Limits on short-range order in an alloy on the hcp lattice

The infinite hcp lattice consists of the integer points (x, y, z) with x − y ≡ 0 mod 3 for even z and x − y ≡ 1 mod 3 for odd z, with metric R² = x² + xy + y² + 2z². A fraction θ of the sites hold solute atoms (n = 1), and the rest host atoms (n = 0). Each symmetry class of pairs has a mean P = ⟨nᵢnⱼ⟩ and a Warren–Cowley parameter α = (P − θ²)/(θ − θ²).

class | R² | example | pairs per site
1 | 3 | (0,0,0) to (1,1,0), Δz = 0 | 3
1′ | 3 | (0,0,0) to (1,0,1), Δz = ±1 | 3
3 | 8 | (0,0,0) to (0,0,2) | 1

Bound α₃ from both sides, over all arrangements with (θ, α₁, α₁′) = (1/2, 0.7, −0.6), (1/2, 0.8, 0.3), (2/5, −0.35, −0.15), (1/3, −0.25, 0.15), (1/2, 0.35, −0.6), (1/4, −0.25, −0.3), (1/5, 0.5, −0.2) or (2/5, 0.3, −0.25).

An inequality that holds in every state of a small cluster can be averaged over all the cluster's symmetry images. That makes it a linear constraint on the moments (θ, P₁, P₁′, P₃) in any configuration, periodic or not. Below, a, b, c, … are the values on a cluster's sites, in order, and brackets give the classes of their pairs. Coexisting domains of periodic structures attain any weighted mean of their moments.

For (1/2, 0.7, −0.6), P = (1 + α)/4.
On the equilateral triangle a (0,0,0), b (1,1,0), c (−1,2,0) [all pairs in class 1], the integer N = a+b+c has ⟨N⟩ = 3θ and ⟨N²⟩ = 3θ + 6P₁, so (N−1)(N−2) ≥ 0 gives L₁ = 1 − 3θ + 3P₁ ≥ 0.
P₁ = (3θ + L₁ − 1)/3 ≥ 1/6, so α₁ ≥ −1/3. Let I be solute atoms only where x + y ≡ 0 mod 2 (4-site cell, B19 order), with moments (1/2, 1/6, 1/6, 1/2). Pure I attains it.
On (0,0,0), (1,1,0) [in class 1], L₂ = ⟨a(1−b)⟩ = θ − P₁ ≥ 0.
P₁ = θ − L₂ ≤ 1/2, so α₁ ≤ 1. Let II be the pure host, with moments (0, 0, 0, 0). Let III be the pure solute, with moments (1, 1, 1, 1). The mixture (1/2) II + (1/2) III attains it.

Now fix α₁ = 0.7, so that P₁ = 17/40.
On the equilateral triangle a (0,0,0), b (1,1,0), c (1,0,1) [ab in class 1; ac, bc in 1′], (a+b+c−1)(a+b+c−2) ≥ 0 gives L₃ = 1 − 3θ + P₁ + 2P₁′ ≥ 0.
P₁′ = (3θ + L₃ − 1 − P₁)/2 ≥ 3/80, so α₁′ ≥ −17/20. Let IV be solute atoms only where z ≡ 1 mod 2 (2-site cell, space group P-6m2), with moments (1/2, 1/2, 0, 1/2). The mixture (9/40) I + (31/40) IV attains it.
On the sites of L₃, (a+b−c)(a+b−c−1) ≥ 0 gives L₄ = θ + P₁ − 2P₁′ ≥ 0.
P₁′ = (θ + P₁ − L₄)/2 ≤ 37/80, so α₁′ ≤ 17/20. Let V be solute atoms only where x + y + z ≡ 0 mod 2 (4-site cell, space group Pmmn), with moments (1/2, 1/6, 1/3, 1/2). The mixture (31/80) II + (9/40) V + (31/80) III attains it.

Now fix α₁′ = −0.6, so that P₁ = 17/40 and P₁′ = 1/10.
On (0,0,0), (1,0,1), (0,0,2) [ab, bc in 1′; ac in 3], (a+b+c−1)(a+b+c−2) ≥ 0 gives L₅ = 1 − 3θ + 2P₁′ + P₃ ≥ 0.
P₃ = 3θ + L₅ − 1 − 2P₁′ ≥ 3/10, so α₃ ≥ 1/5. Let VI be solute atoms only where 2x + 2y + z ≡ 0, 1 mod 4 (4-site cell, space group C2/m), with moments (1/2, 1/6, 1/4, 0). Let VII be solute atoms only where z ≡ 0, 3 mod 4 (4-site cell, space group P-3m1), with moments (1/2, 1/2, 1/4, 0). The mixture (9/40) VI + (3/5) IV + (7/40) VII attains it.
On (0,0,0), (0,0,2) [in class 3], L₆ = ⟨b(1−a)⟩ = θ − P₃ ≥ 0.
P₃ = θ − L₆ ≤ 1/2, so α₃ ≤ 1. The mixture (1/16) II + (9/40) I + (13/20) IV + (1/16) III attains it. These bounds on α₃ span 40% of a lone pair's range, −1 to 1. They rule out α₃ = 0.

For (1/2, 0.8, 0.3), P = (1 + α)/4, so P₁ = 9/20 and P₁′ = 13/40.
On the sites of L₅, (a−b+c)(a−b+c−1) ≥ 0 gives L₇ = θ − 2P₁′ + P₃ ≥ 0.
P₃ = 2P₁′ + L₇ − θ ≥ 3/20, so α₃ ≥ −2/5. The mixture (3/20) II + (3/20) VI + (11/20) VII + (3/20) III attains it.
P₃ = θ − L₆ ≤ 1/2, so α₃ ≤ 1. The mixture (3/10) II + (3/20) I + (1/4) IV + (3/10) III attains it. These bounds on α₃ span 70% of a lone pair's range, −1 to 1.

For (2/5, −0.35, −0.15), P = (4 + 6α)/25, so P₁ = 19/250 and P₁′ = 31/250.
On the tetrahedron a (1,0,−1), b (0,0,0), c (1,1,0), d (1,0,1) [bc in 1; ab, ac, bd, cd in 1′; ad in 3], N = a+b+c+d has ⟨N⟩ = 4θ and ⟨N²⟩ = 4θ + 2P₁ + 8P₁′ + 2P₃, so (N−1)(N−2) ≥ 0 gives L₈ = 1 − 4θ + P₁ + 4P₁′ + P₃ ≥ 0.
P₃ = 4θ + L₈ − 1 − P₁ − 4P₁′ ≥ 7/250, so α₃ ≥ −11/20. Let VIII be solute atoms only where 2x − z ≡ 0, 1 mod 5 (10-site cell, space group C2/c), with moments (2/5, 1/15, 2/15, 0). Let IX be solute atoms only where 2x − z ≡ 0, 2 mod 5 (10-site cell, space group C2/c), with moments (2/5, 2/15, 1/15, 1/5). The mixture (43/50) VIII + (7/50) IX attains it.
P₃ = θ − L₆ ≤ 2/5, so α₃ ≤ 1. Let X be solute atoms only at (0,0,0), (0,2,1), with periods (0,0,2), (2,2,0), (−2,4,0) (8-site cell, D0₁₉ order), with moments (1/4, 0, 0, 1/4). Let XI be solute atoms only where x + y ≡ 0 mod 3 (6-site cell, space group Cmcm), with moments (1/3, 0, 1/9, 1/3). The mixture (14/125) X + (54/125) XI + (57/125) I attains it. These bounds on α₃ span 93% of a lone pair's range, −2/3 to 1.

For (1/3, −0.25, 0.15), P = (1 + 2α)/9, so P₁ = 1/18 and P₁′ = 13/90.
On the triangular bipyramid a (1,0,−1), b (2,−1,0), c (0,0,0), d (1,1,0), e (1,0,1) [bc, bd, cd in 1; ab, ac, ad, be, ce, de in 1′; ae in 3], N = b+c+d−a−e has ⟨N⟩ = θ and ⟨N²⟩ = 5θ + 6P₁ − 12P₁′ + 2P₃, so N(N−1) ≥ 0 gives L₉ = 2θ + 3P₁ − 6P₁′ + P₃ ≥ 0.
P₃ = 6P₁′ + L₉ − 2θ − 3P₁ ≥ 1/30, so α₃ ≥ −7/20. Let XII be solute atoms only where y + z ≡ 0 mod 3 (6-site cell, space group C2/c), with moments (1/3, 0, 1/9, 0). The mixture (2/15) II + (7/10) XII + (2/15) VI + (1/30) III attains it.
P₃ = θ − L₆ ≤ 1/3, so α₃ ≤ 1. The mixture (1/6) II + (1/2) XI + (2/15) I + (1/5) V attains it. These bounds on α₃ span 90% of a lone pair's range, −1/2 to 1.

For (1/2, 0.35, −0.6), P = (1 + α)/4, so P₁ = 27/80 and P₁′ = 1/10.
On the sites of L₉, N = a+b+c+d+e has ⟨N⟩ = 5θ and ⟨N²⟩ = 5θ + 6P₁ + 12P₁′ + 2P₃, so (N−2)(N−3) ≥ 0 gives L₁₀ = 3 − 10θ + 3P₁ + 6P₁′ + P₃ ≥ 0.
P₃ = 10θ + L₁₀ − 3 − 3P₁ − 6P₁′ ≥ 31/80, so α₃ ≥ 11/20. The mixture (21/80) I + (9/40) VI + (41/80) IV attains it.
P₃ = θ − L₆ ≤ 1/2, so α₃ ≤ 1. The mixture (3/160) II + (39/80) I + (19/40) IV + (3/160) III attains it. These bounds on α₃ span 23% of a lone pair's range, −1 to 1. They rule out α₃ = 0.

For (1/4, −0.25, −0.3), P = (1 + 3α)/16, so P₁ = 1/64 and P₁′ = 1/160.
On the sites of L₉, N = a+b+c+d+e has ⟨N⟩ = 5θ and ⟨N²⟩ = 5θ + 6P₁ + 12P₁′ + 2P₃, so (N−1)(N−2) ≥ 0 gives L₁₁ = 1 − 5θ + 3P₁ + 6P₁′ + P₃ ≥ 0.
P₃ = 5θ + L₁₁ − 1 − 3P₁ − 6P₁′ ≥ 53/320, so α₃ ≥ 11/20. Let XIII be solute atoms only where 2x − z ≡ 0 mod 5 (10-site cell, space group C2/c), with moments (1/5, 0, 0, 0). Let XIV be solute atoms only where 2x − z ≡ 0, 2 mod 6 (6-site cell, space group R32), with moments (1/3, 1/6, 0, 1/6). The mixture (17/64) XIII + (49/80) X + (3/40) XIV + (3/64) VIII attains it.
P₃ = θ − L₆ ≤ 1/4, so α₃ ≤ 1. The mixture (9/160) II + (71/80) X + (3/80) I + (3/160) IV attains it. These bounds on α₃ span 34% of a lone pair's range, −1/3 to 1. They rule out α₃ = 0.

For (1/5, 0.5, −0.2), P = (1 + 4α)/25, so P₁ = 3/25 and P₁′ = 1/125.
Trivially P₃ ≥ 0, so α₃ ≥ −1/4. Let XV be solute atoms only where z ≡ 0 mod 3 (6-site cell, space group P6₃/mmc), with moments (1/3, 1/3, 0, 0). The mixture (32/125) II + (2/5) XIII + (39/125) XV + (4/125) VII attains it.
P₃ = θ − L₆ ≤ 1/5, so α₃ ≤ 1. The mixture (59/125) II + (32/125) X + (6/125) I + (28/125) IV attains it. These bounds on α₃ span 100% of a lone pair's range, −1/4 to 1.

For (2/5, 0.3, −0.25), P = (4 + 6α)/25, so P₁ = 29/125 and P₁′ = 1/10.
On a (1,0,−3), b (2,−1,−2), c (0,0,−2), d (1,1,−2), e (1,0,−1), f (2,−1,0), g (0,0,0), k (1,1,0), l (1,0,1), m (2,−1,2), o (0,0,2), p (1,1,2), r (1,0,3), s (2,−1,4), t (0,0,4), u (1,1,4), v (1,0,5), add these lines, whose means follow the arrows:
  −(b + c + d + s + t + u) − 2(a + v) − 3(f + g + k + m + o + p) − 6(e + r) − 8l → −48θ
  fg + fk + gk + mo + mp + op → 6P₁
  2(ef + eg + ek + fl + gl + kl + lm + lo + lp + mr + or + pr) + ab + ac + ad + be + ce + de + rs + rt + ru + sv + tv + uv → 36P₁′
  3(el + lr) + 2(ae + rv) + bf + cg + dk + fm + go + kp + ms + ot + pu → 19P₃
Over 2¹⁷ states the least sum is −14, so L₁₂ = 14 − 48θ + 6P₁ + 36P₁′ + 19P₃ ≥ 0.
P₃ = (48θ + L₁₂ − 14 − 6P₁ − 36P₁′)/19 ≥ 26/2375, so α₃ ≥ −59/95. Let XVI be solute atoms only at (0,2,−1), (1,−2,0), (2,−1,0), (0,0,0), (3,0,0), (4,1,0), (1,0,1), (2,1,1), (0,2,1), (1,3,1), (−1,4,1), (2,4,1), (0,5,1), (−2,1,2), (−1,2,2), (2,2,2), (0,−1,3), (1,0,3), (4,0,3), (−1,1,3), (3,0,4), (1,1,4), (2,2,4), (0,3,4), with periods (6,−3,−2), (3,3,2), (−3,6,−2) (54-site cell, space group R3c), with moments (4/9, 7/27, 1/9, 1/9). The mixture (111/250) XV + (39/200) VIII + (117/1000) XVI + (61/250) VI only reaches −49/80.
P₃ = θ − L₆ ≤ 2/5, so α₃ ≤ 1. The mixture (27/125) II + (63/125) I + (33/125) IV + (2/125) III attains it. These bounds on α₃ span 97% of a lone pair's range, −2/3 to 1.

The searches whose results were kept took 1 s.